Cutting a C₁₉H₁₁ cation with two pentagons and three hexagons into fragments: lower bounds in the Hubbard model

The neutral parent is C₁₉H₁₁, with the SMILES [CH]1C=C2c3ccccc3-c3cc4ccccc4c1c32. Its 19 carbons, numbered in that order, have one π orbital each, and the 23 bonds are 1–2–…–19, 1–18, 3–19, 4–9, 10–19 and 12–17. The Hamiltonian is H = −t Σ hᵢⱼ + U Σ nᵢ↑nᵢ↓, where hᵢⱼ = Σσ (c†ᵢσ cⱼσ + h.c.) hops along a bond. Here t = 1 and U = 2, so energies are in units of t.

We bound E₀, the lowest energy of this finite lattice model with 18 π electrons, using interacting pieces of at most six atoms.

Bounds are rounded outwards (lower ones down, upper ones up, after a tiny safety margin that can shift even round values), unless marked “about”. Gaps and percentages come from the printed numbers.

From above, the best determinant found, which breaks spin symmetry with |n↑ − n↓| up to 0.45, gives −17.598 and a matrix-product state of bond dimension 200 gives E₀ ≤ −18.655, with a hopping energy of −24.7. For a lower bound, put xᵢ = nᵢ − 1 and qᵢ = xᵢ²/2. Since Σxᵢ = −1, the on-site terms equal 2Σqᵢ − 1, and any multiple μ(Σxᵢ + 1) can be subtracted. If H is cut into pieces, E₀ is at least the sum of their lowest eigenvalues, each taken over all electron numbers N and spins S (Anderson's bound).

Start with the bonds. Each term is shared equally among those of the 23 pieces that contain it. Here μ = −2.4, which leaves a constant of 1.4. Like pieces share a row.

piece | how many | N, S | energy ≥
−h₁₂ + q₁ + q₂ + 1.2(x₁ + x₂) | 7 | 1, 1/2 | −1.701
−h₁,₁₈ + q₁ + (2/3)q₁₈ + 1.2x₁ + 0.8x₁₈ | 8 | 2, 0 | −1.653
−h₃₄ + (2/3)(q₃ + q₄) + 0.8(x₃ + x₄) | 8 | 2, 0 | −1.695

So E₀ ≥ 1.4 − 7×1.701 − 8×1.653 − 8×1.695 = −37.291. The pieces' ground states disagree: ⟨q₁⟩ is 0.206 in {1, 18} but 0.250 in {1, 2} (the trial state has 0.171). Moving a little of a term to the piece where it contributes the higher energy raises the sum.

The next table tunes the shares, then adds a free-electron piece that spans the whole graph (its minimum is −Σ|one-electron levels|), and then lets overlapping pieces trade terms Sᵢ·Sⱼ, xᵢxⱼ and longer hops that cancel in the sum. Each entry has its own tuned μ.

pieces | how many | atoms in each | equal | tuned | free piece | trades | gap/hopping energy | seconds
bonds | 23 | 2 | −36.54 | −36.36 | −24.18 | −24.18 | 22% | 4.3
stars (an atom and its neighbours) | 19 | 3–4 | −23.49 | −22.17 | −21.60 | −21.18 | 10% | 11
connected triples | 35 | 3 | −26.21 | −25.32 | −22.36 | −21.96 | 13% | 19
pentagons and hexagons | 5 | 5–6 | −22.46 | −22.24 | −20.84 | −20.60 | 7.9% | 20
connected sets of four | 63 | 4 | −26.50 | −21.86 | −21.31 | −20.58 | 7.8% | 180
bonds with all their neighbours | 23 | 4–6 | −23.65 | −21.68 | −21.10 | −19.89 | 5.0% | 130

For the bonds with all their neighbours, the three steps remove 39%, 12% and 24% of the equal shares' gap. Without the free piece, the tuned bonds do worse than simply dropping U, which gives about −26.02.

Here is a whole certificate on the pentagons and hexagons, with the shares from the column “free piece” rounded. Here μ = −0.75, which leaves a constant of −0.25. A piece's slack is its mean in the trial state less its bound.

piece | copies | N, S | energy ≥ | slack
−0.7h₁₂ − 0.55(h₁,₁₈ + h₂₃) − 0.35(h₃,₁₉ + h₁₈,₁₉) + 2(q₁ + q₂) + 1.4(q₃ + q₁₈) + 0.85q₁₉ + 0.65x₁ + 0.6x₂ + 0.3(x₃ + x₁₈) + 0.15x₁₉ | 1 | 5, 1/2 | −1.602 | 0.303
−0.2(h₃₄ + h₄₉ + h₉,₁₀ + h₁₀,₁₉) − 0.15h₃,₁₉ + 0.6(q₃ + q₄) + 0.4(q₉ + q₁₉) + 0.8q₁₀ + 0.2(x₃ + x₁₀) + 0.15x₄ + 0.1(x₉ + x₁₉) | 1 | 5, 1/2 | −0.630 | 0.271
−0.5h₄₅ − 0.25h₄₉ − 0.8h₅₆ − 0.9h₆₇ − 0.75h₇₈ − 0.6h₈₉ + 1.4q₄ + 2(q₅ + q₆ + q₇ + q₈) + 1.6q₉ + 0.4x₄ + 0.65(x₅ + x₆ + x₈) + 0.7x₇ + 0.45x₉ | 1 | 5, 1/2 | −2.931 | 0.282
−0.45h₁₀,₁₁ − 0.25h₁₀,₁₉ − 0.4h₁₁,₁₂ − 0.2h₁₂,₁₇ − 0.15(h₁₇,₁₈ + h₁₈,₁₉) + 1.2q₁₀ + 2q₁₁ + 0.8q₁₂ + 0.6(q₁₇ + q₁₈) + 0.75q₁₉ + 0.3(x₁₀ + x₁₉) + 0.6x₁₁ + 0.25(x₁₂ + x₁₈) + 0.2x₁₇ | 1 | 5, 1/2 | −1.073 | 0.398
−0.5(h₁₂,₁₃ + h₁₆,₁₇) − 0.25h₁₂,₁₇ − 0.85h₁₃,₁₄ − 0.9h₁₄,₁₅ − 0.8h₁₅,₁₆ + 1.2q₁₂ + 2(q₁₃ + q₁₄ + q₁₅ + q₁₆) + 1.4q₁₇ + 0.35x₁₂ + 0.65(x₁₃ + x₁₄ + x₁₅ + x₁₆) + 0.4x₁₇ | 1 | 6, 0 | −2.968 | 0.249
−0.3h₁₂ − 0.45(h₁,₁₈ + h₂₃) − 0.8(h₃₄ + h₉,₁₀) − 0.5(h₃,₁₉ + h₄₅ + h₁₂,₁₃ + h₁₆,₁₇ + h₁₈,₁₉) − 0.55(h₄₉ + h₁₀,₁₁ + h₁₀,₁₉ + h₁₂,₁₇) − 0.2(h₅₆ + h₁₅,₁₆) − 0.1(h₆₇ + h₁₄,₁₅) − 0.25h₇₈ − 0.4h₈₉ − 0.6h₁₁,₁₂ − 0.15h₁₃,₁₄ − 0.85h₁₇,₁₈ + 0.1(x₁ + x₅ + x₆ + x₈ + x₁₃ + x₁₄ + x₁₅ + x₁₆) + 0.15(x₂ + x₁₁ + x₁₂ + x₁₇) + 0.25(x₃ + x₁₀) + 0.2(x₄ + x₉ + x₁₈ + x₁₉) + 0.05x₇ | 1 | free | −11.470 | 0.766

So E₀ ≥ −0.25 − 1.602 − 0.630 − 2.931 − 1.073 − 2.968 − 11.470 = −20.924. The slacks add up to 2.269, which is this certificate's gap, and 34% of that lies in the free piece. The best entry in the table of all the cuts gives −19.89 ≤ E₀ ≤ −18.655.